Three-photon Rabi model with a Kerr term: seventh level of a sector

A doublet (σz = ±1, σ₊ = σ₋† = |↑⟩⟨↓|) couples to an untruncated oscillator a. In units of a's quantum,
H = a†a + 0.1σz + 0.5a†²a² + 0.2(a³ + a†³)(σ₊ + σ₋).
Enclose the seventh-lowest eigenvalue E among the states that H connects to |0,↑⟩ (no quanta).

Bounds are rounded outwards (lower ones down, upper ones up). Gaps and percentage errors come from the printed numbers.

a³σ₋ annihilates |0,↑⟩, and a†³σ₋ and a†³σ₊ alternately generate |0,↑⟩, |3,↓⟩, |6,↑⟩, |9,↓⟩, |12,↑⟩, …. In this chain d(n) = ⟨n|H|n⟩ and β(n) = ⟨n−1|H|n⟩², counting sites from 0.
|6j,↑⟩: d(2j) = 6j + 0.1 + 0.5(6j)(6j−1) = 18j² + 3j + 0.1, β(2j) = 0.04(6j)(6j−1)(6j−2).
|6j+3,↓⟩: d(2j+1) = (6j+3) − 0.1 + 0.5(6j+3)(6j+2) = 18j² + 21j + 5.9, β(2j+1) = 0.04(6j+3)(6j+2)(6j+1).
Thus d = 0.1, 5.9, 21.1, 44.9, 78.1, 119.9, 171.1, 230.9, … and β = 0, 0.24, 4.8, 20.16, 52.8, 109.2, 195.84, 319.2, ….

For any weight q > 0, a link can lower the energy by at most qψ(n)² + (β/q)ψ(n−1)², by a completed square. So H ≥ diag R, with R(n) = d(n) − q(n) − β(n+1)/q(n+1) and q(0) = 0. For the tail, q(2j) = 0.125(6j)(6j−1) and q(2j+1) = 0.125(6j+3)(6j+2) give
R(2j) = 18j² + 3j + 0.1 − 0.125(6j)(6j−1) − 0.32(6j+1) = 13.5j² + 1.83j − 0.22,
R(2j+1) = 18j² + 21j + 5.9 − 0.125(6j+3)(6j+2) − 0.32(6j+4) = 13.5j² + 15.33j + 3.87.
Beyond site 10, R(n) ≥ R(11) = 418.02 ≥ x = 169.586, so there the pivots of H − x, eliminated inwards by p(n) = d(n) − x − β(n+1)/p(n+1), are at least q(n). From q(11) = 132, rounding down:
p(10): 295.514 − 1309.44/132 → 285.594
p(9): 208.314 − 974.4/285.594 → 204.902
p(8): 130.514 − 702/204.902 → 127.087
p(7): 61.314 − 485.76/127.087 → 57.491
p(6): 1.514 − 319.2/57.491 → −4.039
p(5): −49.686 + 195.84/4.039 → −1.199
p(4): −91.486 + 109.2/1.199 → −0.411
p(3): −124.686 + 52.8/0.411 → 3.781
p(2): −148.486 − 20.16/3.781 → −153.818
p(1): −163.686 + 4.8/153.818 → −163.655
p(0): −169.486 + 0.24/163.655 → −169.485
With six negative pivots, Sylvester's law of inertia allows at most six levels below x, so E ≥ 169.586.

Cutting the chain after site 10 can only raise each level (Ritz). At x = 169.588, rounding up:
p(10): 295.512 → 295.512
p(9): 208.312 − 974.4/295.512 → 205.015
p(8): 130.512 − 702/205.015 → 127.088
p(7): 61.312 − 485.76/127.088 → 57.49
p(6): 1.512 − 319.2/57.49 → −4.04
p(5): −49.688 + 195.84/4.04 → −1.212
p(4): −91.488 + 109.2/1.212 → −1.388
p(3): −124.688 + 52.8/1.388 → −86.647
p(2): −148.488 + 20.16/86.647 → −148.255
p(1): −163.688 + 4.8/148.255 → −163.655
p(0): −169.488 + 0.24/163.655 → −169.486
Seven are negative, so E < 169.588.

Likewise, with more digits and enough sites to converge, for levels 1 to 8:
level | uncoupled | lower | upper
1 | 0.1 | 0.0572 | 0.0573
2 | 5.9 | 5.6224 | 5.6225
3 | 21.1 | 20.5659 | 20.5660
4 | 44.9 | 44.1533 | 44.1534
5 | 78.1 | 77.0760 | 77.0761
6 | 119.9 | 118.6830 | 118.6831
7 | 171.1 | 169.5867 | 169.5868
8 | 230.9 | 229.2120 | 229.2121
Levels 1 and 2 stay at least 5.56 apart.

Levels 6 to 8 have the mean spacing D ≈ 55.3. Each row is a separate certificate, whose pivots keep more digits than the worked ones.
last site kept | lower (pivots) | upper (chain cut there) | gap/D | time
6 | 169.10 | 174.75 | 0.10 | 6 ms
7 | 169.31 | 169.89 | 0.010 | 6 ms
8 | 169.575 | 169.595 | 3.6e-4 | 7 ms
9 | 169.58655 | 169.58693 | 6.9e-6 | 6 ms
10 | 169.5867910 | 169.5867958 | 8.7e-8 | 6 ms
11 | 169.586794116 | 169.586794162 | 8.3e-10 | 6 ms

The uncertified eigenvector's largest weights are 84.5% on |18,↑⟩, 8.2% on |21,↓⟩ and 7.0% on |15,↓⟩, with ⟨a†a⟩ ≈ 18.0 and ⟨σz⟩ ≈ 0.696. Second-order perturbation theory about site 6 gives 171.1 + 195.84/51.2 − 319.2/59.8 ≈ 169.58721, which is too high by 7.5e-4% of D.